Anticommutation bounds for the Kitaev–Ising model on a ring of 8 with one edge capped

With Pauli matrices X, Y, Z on 9 sites, H is the sum of
ZᵢZⱼ − 3XᵢXⱼ on i–j = 1–8, 2–9, 3–4, 6–7
ZᵢZⱼ − 3YᵢYⱼ on i–j = 1–2, 4–5, 7–8
−2ZᵢZⱼ on i–j = 1–9, 2–3, 5–6
Bound its lowest eigenvalue E₀.

Bounds, including those on the stars' eigenvalues, are rounded outwards (lower ones down, upper ones up). Percentages come from the printed bounds.

The 17 terms alone give E₀ ≥ −7×1 − 7×3 − 3×2 = −34. If strings P anticommute in pairs, (Σ cP)² = Σ c². Split H into such groups, and add up their minima:
  −3X₁X₈ − 3Y₇Y₈ ≥ −√18
  −3X₂X₉ − 3Y₁Y₂ − 2Z₁Z₉ ≥ −√22
  Z₃Z₄ − 3Y₄Y₅ ≥ −√10
  −3X₃X₄ − 2Z₂Z₃ ≥ −√13
  −3X₆X₇ − 2Z₅Z₆ ≥ −√13
  the 6 terms left, one by one, ≥ −6
So E₀ ≥ −6×1 − √18 − √22 − √10 − 2×√13 ≥ −25.307.

Halving some terms between two groups does better:
  Z₁Z₈ − 1.5Y₇Y₈ ≥ −√3.25
  −1.5X₁X₈ + Z₁Z₂ ≥ −√3.25
  −1.5X₁X₈ − 1.5Y₁Y₂ − 2Z₁Z₉ ≥ −√8.5
  Z₂Z₉ ≥ −1
  −3X₂X₉ − 1.5Y₁Y₂ − 2Z₂Z₃ ≥ −√15.25
  Z₃Z₄ − 1.5Y₄Y₅ ≥ −√3.25
  −1.5X₃X₄ + Z₄Z₅ ≥ −√3.25
  −1.5X₃X₄ − 1.5Y₄Y₅ ≥ −√4.5
  Z₆Z₇ − 1.5Y₇Y₈ ≥ −√3.25
  −1.5X₆X₇ + Z₇Z₈ ≥ −√3.25
  −1.5X₆X₇ − 2Z₅Z₆ ≥ −2.5
So E₀ ≥ −6×√3.25 − √8.5 − 1 − √15.25 − √4.5 − 2.5 ≥ −23.259.

Or split H into stars, each with half of each of one site's bonds. Their lowest eigenvalues are at least −3.099 for {1,2}, −2.303 for {3,5,6,9} and −2.68 for {4,7,8}, so E₀ ≥ −23.45.

From above, take a stabilizer state with X₁X₈ = X₂X₉ = X₆X₇ = Y₄Y₅ = +1 and Z₁Z₈ = Z₂Z₉ = Z₆Z₇ = Z₄Z₅ = −1. The other 9 terms average 0, as each anticommutes with one of these (Z₃Z₄ with Y₄Y₅, X₃X₄ with Z₄Z₅, Z₁Z₂ with X₁X₈, Y₁Y₂ with Z₁Z₈, Z₇Z₈ with X₁X₈, Y₇Y₈ with Z₁Z₈, Z₁Z₉ with X₁X₈, Z₂Z₃ with X₂X₉, …). So E₀ ≤ −4×3 − 4×1 = −16.

Diagonalization certifies −20.56766 ≤ E₀ ≤ −20.56765. Relative to that upper bound, the groups are 13% off, the stars 14% and the stabilizer state 22%. A moment bound minimizes ⟨H⟩ requiring only ⟨O†O⟩ ≥ 0, for O in the span of 1 and:
  the 27 single Paulis (72 moments after symmetry): no gain over −34
  the 17 terms, knowing only which anticommute (Lovász): E₀ ≥ −22.745, 11% off
  the terms, with their true products (127 moments): E₀ ≥ −22.702, 10% off
  + all strings on a site or bond (486 moments, 0.1 s): E₀ ≥ −21.081, 2.5% off
  + products of touching terms (777 moments, 0.3 s): E₀ ≥ −20.769, 0.98% off
  + products of any two terms (1830 moments, 3 s): E₀ ≥ −20.5770, 0.045% off

Uncertified means of each type of term:
term | Lovász | last relaxation | a ground state
ZZ on 1–8, 2–9, 3–4, … | −0.772 | −0.790 | −0.793
XX | 0.708 | 0.657 | 0.657
ZZ on 1–2, 4–5, 7–8 | −0.698 | −0.597 | −0.597
YY | 0.599 | 0.504 | 0.503
ZZ on 1–9, 2–3, 5–6 | 0.614 | 0.533 | 0.532